Exact dimer ground states of a spin-½ chain with one dimer and a lone spin per cell

Each cell n ∈ ℤ has spins aₙ, bₙ and cₙ of length ½ (ħ = 1), in that order. With Tₙ = aₙ + bₙ,

H = D + λV, D = Σₙ 0.5 Tₙ², V = Σₙ [bₙ·Tₙ₊₁ + 2 cₙ·Tₙ₊₁ + cₙ·Tₙ − bₙ₊₁·Tₙ].

Singlets on these dimers have energy 0. Bracket the range −λ₋ ≤ λ ≤ λ₊ in which no state is lower.

Bounds are rounded outwards (lower ones down, upper ones up). Percentages come from the printed bounds.

If C is a spin, or a sum of spins, outside a dimer of total spin T, and has length at most ℓ, then −r T²/2 ≤ C·T ≤ ℓ T²/2, with r = 1 for ℓ = ½ and ℓ + 1 otherwise, the triplet being the worst case. H ≥ 0 as long as each dimer's term in D pays for its terms in λV.

For λ > 0, the terms of V, grouped by dimer, obey (bₙ₋₁ + cₙ₋₁ + cₙ)·Tₙ + cₙ₋₁·Tₙ − bₙ₊₁·Tₙ ≥ −(5/2 + 1 + 1/2) Tₙ²/2, so λ₊ ≥ 1/4. H is also the sum of the translates of

0.35 T₂² + 0.15 T₃² + λ[0.5 b₁·T₂ + 0.5 b₂·T₃ + 1.34 c₁·T₂ + 0.66 c₂·T₃ + 0.72 c₂·T₂ + 0.28 c₃·T₃ − b₃·T₂],

which on b₁…c₃ first turns negative at |λ| = 0.2790 for total spin 0, 0.2781 for 1, 0.3906 for 2 and 1.0820 for 3 (and no sooner for any other), so λ₊ ≥ 0.278.

Any state with ⟨λV⟩ < 0 wins once |λ| > ⟨D⟩/|⟨V⟩|. Trial states that gained little or nothing are left out. As a product state that repeats every two cells, couple a₁ with b₁ to a singlet, so that ⟨a₁·b₁⟩ = −3/4; likewise c₁ with a₂; likewise b₂ with c₂. Per cell this has ⟨D⟩ = 3/8 and ⟨V⟩ = −9/8, so λ₊ ≤ 1/3. The best state of a finite run, with singlets and unpolarized lone spins elsewhere, gives λ₊ ≤ 0.3142 on c₁…b₃ (total spin 0), 0.3088 on c₁…c₃ (½), 0.3039 on a₁…b₃ (0), 0.3000 on c₁…b₄ (½), 0.2979 on c₁…c₄ (0), 0.2969 on a₁…b₄ (½) and 0.2953 on c₁…b₅ (0). Matrix-product states of bond dimension χ give λ₊ ≤ 0.24429/0.83428 ≤ 0.2929 (χ = 8), 0.24810/0.84980 ≤ 0.292 (χ = 16) and 0.27361/0.93809 ≤ 0.2917 (χ = 32). Sharing each term among its copies in a cluster, equally or optimally, gives these lower bounds on λ₊:

best cluster tried of each length | equal shares | optimized | short of 0.2917 by | time
a₁…b₂ | 0.226 | 0.257 | 12% | 0.03 s
c₁…b₃ | 0.226 | 0.257 | 12% | 0.03 s
b₁…b₃ | 0.217 | 0.273 | 6.4% | 0.04 s
b₁…c₃ | 0.260 | 0.278 | 4.7% | 0.06 s
a₁…c₃ | 0.218 | 0.278 | 4.7% | 0.1 s
b₁…b₄ | 0.243 | 0.2830 | 3.0% | 0.3 s
b₁…c₄ | 0.268 | 0.2846 | 2.4% | 0.8 s
a₁…c₄ | 0.235 | 0.2848 | 2.4% | 5 s

So 0.2848 ≤ λ₊ ≤ 0.2917. The lower bound comes from the row a₁…c₄, and the upper from the state with χ = 32, by separate certificates that are not printed.

For λ < 0, the terms of −V, grouped by dimer, obey bₙ₊₁·Tₙ − (bₙ₋₁ + cₙ₋₁ + cₙ)·Tₙ − cₙ₋₁·Tₙ ≥ −(1 + 3/2 + 1/2) Tₙ²/2, so λ₋ ≥ 1/3. H is also the sum of the translates of

0.2 T₁² + 0.3 T₂² + λ[b₁·T₂ + 2 c₁·T₂ + c₁·T₁ − b₂·T₁],

which on a₁…b₂ first turns negative at |λ| = 2.4939 for total spin ½, 0.3828 for 3/2 and 0.6667 for 5/2, so λ₋ ≥ 0.382.

As a product state that repeats every two cells, couple a₁ + a₂ (spin 1) with b₂ to total spin ½, pointing up, so that, for example, ⟨a₁·b₂⟩ = −1/2, ⟨aᶻ₁⟩ = 1/3 and ⟨bᶻ₂⟩ = −1/6; point b₁, c₁, c₂ up. Per cell this has ⟨D⟩ = 7/12 and ⟨V⟩ = 35/36, so λ₋ ≤ 3/5. Finite runs give λ₋ ≤ 0.5428 on c₁…b₃ (total spin 2), 0.4992 on c₁…c₃ (5/2), 0.4984 on a₁…b₃ (2), 0.4677 on c₁…b₄ (5/2), 0.4556 on c₁…c₄ (3), 0.4544 on a₁…b₄ (5/2) and 0.4443 on c₁…b₅ (3). Matrix-product states give λ₋ ≤ 0.26196/0.61059 ≤ 0.4291 (χ = 8), 0.17842/0.42164 ≤ 0.4232 (χ = 16) and 0.17307/0.40945 ≤ 0.4227 (χ = 32). Clusters give these lower bounds on λ₋:

best cluster tried of each length | equal shares | optimized | short of 0.4227 by | time
a₁…b₂ | 0.365 | 0.382 | 9.6% | 0.02 s
c₁…b₃ | 0.362 | 0.383 | 9.4% | 0.03 s
b₁…b₃ | 0.323 | 0.389 | 8.0% | 0.03 s
a₁…b₃ | 0.332 | 0.399 | 5.6% | 0.06 s
c₁…b₄ | 0.363 | 0.400 | 5.4% | 0.1 s
b₁…b₄ | 0.352 | 0.403 | 4.7% | 0.2 s
a₁…b₄ | 0.340 | 0.408 | 3.5% | 1 s
c₁…b₅ | 0.370 | 0.4089 | 3.3% | 4 s

So 0.4089 ≤ λ₋ ≤ 0.4227. The lower bound comes from the row c₁…b₅, and the upper from the state with χ = 32, by separate certificates that are not printed.